Local energies for two electrons on a graph of five sites and five bonds

The bonds ⟨ij⟩ are 1–2, 2–3, 2–4, 3–4, 4–5. An up and a down electron hop with amplitude −t, and have energy U on the same site and V on bonded sites. Enclose the lowest eigenvalue E₀ for
  (a) t = 1; U = −4; V = 0
  (b) t = 1; U = −8; V = −4
  (c) t = 1; U = −4; V = −4

Bounds are rounded outwards (lower ones down, upper ones up). Percentages come from the rounded numbers as printed.

(a) Let ψ depend on the particles' sites, in the order named. No off-diagonal element is positive, so by Perron–Frobenius some ground state is nonnegative and has every symmetry. Up to the site permutation (1 5)(2 4), and exchanging the electrons, the amplitudes (with their weights) are ψ₁ on [1,1] (2), ψ₂ on [1,2] (4), ψ₃ on [1,3] (4), ψ₄ on [1,4] (4), ψ₅ on [1,5] (2), ψ₆ on [2,2] (2), ψ₇ on [2,3] (4), ψ₈ on [2,4] (2), ψ₉ on [3,3] (1). The weight w counts the configurations that share an amplitude. H is symmetric for the squared norm Σ wψ², and ⟨H⟩ = Σ wψ(Hψ)/Σ wψ². On the amplitudes, H acts as
  (Hψ)₁ = −4ψ₁ − 2ψ₂
  (Hψ)₂ = −ψ₁ − ψ₃ − ψ₄ − ψ₆
  (Hψ)₃ = −ψ₂ − ψ₄ − ψ₇
  (Hψ)₄ = −ψ₂ − ψ₃ − ψ₅ − ψ₈
  (Hψ)₅ = −2ψ₄
  (Hψ)₆ = −2ψ₂ − 4ψ₆ − 2ψ₇ − 2ψ₈
  (Hψ)₇ = −ψ₃ − ψ₆ − ψ₇ − ψ₈ − ψ₉
  (Hψ)₈ = −2ψ₄ − 2ψ₆ − 2ψ₇
  (Hψ)₉ = −4ψ₇ − 4ψ₉
The row sums are −6, −4, −3, −4, −2, −10, −5, −6, −8, so E₀ ≥ −10 (Gershgorin).

For any positive ψ, the lowest level is a weighted average of the entry-by-entry ratios Hψ/ψ, as the overlap of ψ with that nonnegative ground state shows. So the least ratio is a lower bound (Barta), while ⟨H⟩ is an upper bound. ψ = (1, 1, 1, 1, 1, 4, 2, 2, 3) gives Hψ = (−6, −7, −4, −5, −2, −26, −12, −14, −20), with ratios of about −6, −7, −4, −5, −2, −6.5, −6, −7, −6.67. The least gives E₀ ≥ −7, and ⟨H⟩ = (−12 − 28 − 16 − 20 − 4 − 208 − 96 − 56 − 60)/(2 + 4 + 4 + 4 + 2 + 32 + 16 + 8 + 9) = −500/81 ≤ −6.1728.

ψ = (5, 5, 3, 3, 1, 20, 9, 10, 15) gives Hψ = (−30, −31, −17, −19, −6, −128, −57, −64, −96), with ratios of about −6, −6.2, −5.67, −6.33, −6, −6.4, −6.33, −6.4, −6.4. The least gives E₀ ≥ −32/5 = −6.4, and ⟨H⟩ = (−300 − 620 − 204 − 228 − 12 − 5120 − 2052 − 1280 − 1440)/(50 + 100 + 36 + 36 + 2 + 800 + 324 + 200 + 225) = −3752/591 ≤ −6.3485.

Hence −6.4 ≤ E₀ ≤ −6.3485, a gap of 2.2% of the trial energy's depth below the best unsymmetrized configuration (at −4). Numerically (uncertified) E₀ ≈ −6.3535, so the lower bound has 90% of the slack.

(b) Now
  (Hψ)₁ = −8ψ₁ − 2ψ₂
  (Hψ)₂ = −ψ₁ − 4ψ₂ − ψ₃ − ψ₄ − ψ₆
  (Hψ)₃ = −ψ₂ − ψ₄ − ψ₇
  (Hψ)₄ = −ψ₂ − ψ₃ − ψ₅ − ψ₈
  (Hψ)₅ = −2ψ₄
  (Hψ)₆ = −2ψ₂ − 8ψ₆ − 2ψ₇ − 2ψ₈
  (Hψ)₇ = −ψ₃ − ψ₆ − 5ψ₇ − ψ₈ − ψ₉
  (Hψ)₈ = −2ψ₄ − 2ψ₆ − 2ψ₇ − 4ψ₈
  (Hψ)₉ = −4ψ₇ − 8ψ₉
The row sums are −10, −8, −3, −4, −2, −14, −9, −10, −12, so E₀ ≥ −14.

ψ = (2, 2, 1, 1, 1, 6, 3, 3, 5) gives Hψ = (−20, −18, −6, −7, −2, −64, −30, −32, −52), with ratios of about −10, −9, −6, −7, −2, −10.67, −10, −10.67, −10.4. The least gives E₀ ≥ −32/3 ≥ −10.6667, and ⟨H⟩ = (−80 − 144 − 24 − 28 − 4 − 768 − 360 − 192 − 260)/(8 + 16 + 4 + 4 + 2 + 72 + 36 + 18 + 25) = −372/37 ≤ −10.0540.

ψ = (5, 5, 2, 2, 1, 20, 9, 10, 15) gives Hψ = (−50, −49, −16, −18, −4, −208, −92, −102, −156), with ratios of about −10, −9.8, −8, −9, −4, −10.4, −10.22, −10.2, −10.4. The least gives E₀ ≥ −52/5 = −10.4, and ⟨H⟩ = (−500 − 980 − 128 − 144 − 8 − 8320 − 3312 − 2040 − 2340)/(50 + 100 + 16 + 16 + 2 + 800 + 324 + 200 + 225) ≤ −10.2550.

Hence −10.4 ≤ E₀ ≤ −10.2550, a gap of 6.4% of the trial energy's depth below the best unsymmetrized configuration (at −8). Numerically E₀ ≈ −10.2762, so the lower bound has 85% of the slack.

(c) Now
  (Hψ)₁ = −4ψ₁ − 2ψ₂
  (Hψ)₂ = −ψ₁ − 4ψ₂ − ψ₃ − ψ₄ − ψ₆
  (Hψ)₃ = −ψ₂ − ψ₄ − ψ₇
  (Hψ)₄ = −ψ₂ − ψ₃ − ψ₅ − ψ₈
  (Hψ)₅ = −2ψ₄
  (Hψ)₆ = −2ψ₂ − 4ψ₆ − 2ψ₇ − 2ψ₈
  (Hψ)₇ = −ψ₃ − ψ₆ − 5ψ₇ − ψ₈ − ψ₉
  (Hψ)₈ = −2ψ₄ − 2ψ₆ − 2ψ₇ − 4ψ₈
  (Hψ)₉ = −4ψ₇ − 4ψ₉
The row sums are −6, −8, −3, −4, −2, −10, −9, −10, −8, so E₀ ≥ −10.

ψ = (1, 2, 1, 2, 1, 5, 4, 5, 4) gives Hψ = (−8, −17, −8, −9, −4, −42, −35, −42, −32), with ratios −8, −8.5, −8, −4.5, −4, −8.4, −8.75, −8.4, −8. The least gives E₀ ≥ −35/4 = −8.75, and ⟨H⟩ = (−16 − 136 − 32 − 72 − 8 − 420 − 560 − 420 − 128)/(2 + 16 + 4 + 16 + 2 + 50 + 64 + 50 + 16) = −448/55 ≤ −8.1454.

ψ = (3, 6, 3, 3, 1, 16, 14, 15, 13) gives Hψ = (−24, −49, −23, −25, −6, −134, −117, −126, −108), with ratios of about −8, −8.17, −7.67, −8.33, −6, −8.375, −8.36, −8.4, −8.31. The least gives E₀ ≥ −42/5 = −8.4, and ⟨H⟩ = (−144 − 1176 − 276 − 300 − 12 − 4288 − 6552 − 3780 − 1404)/(18 + 144 + 36 + 36 + 2 + 512 + 784 + 450 + 169) ≤ −8.3365.

Hence −8.4 ≤ E₀ ≤ −8.3365, a gap of 1.5% of the trial energy's depth below the best unsymmetrized configuration (at −4). Numerically E₀ ≈ −8.3398, so the lower bound has 95% of the slack.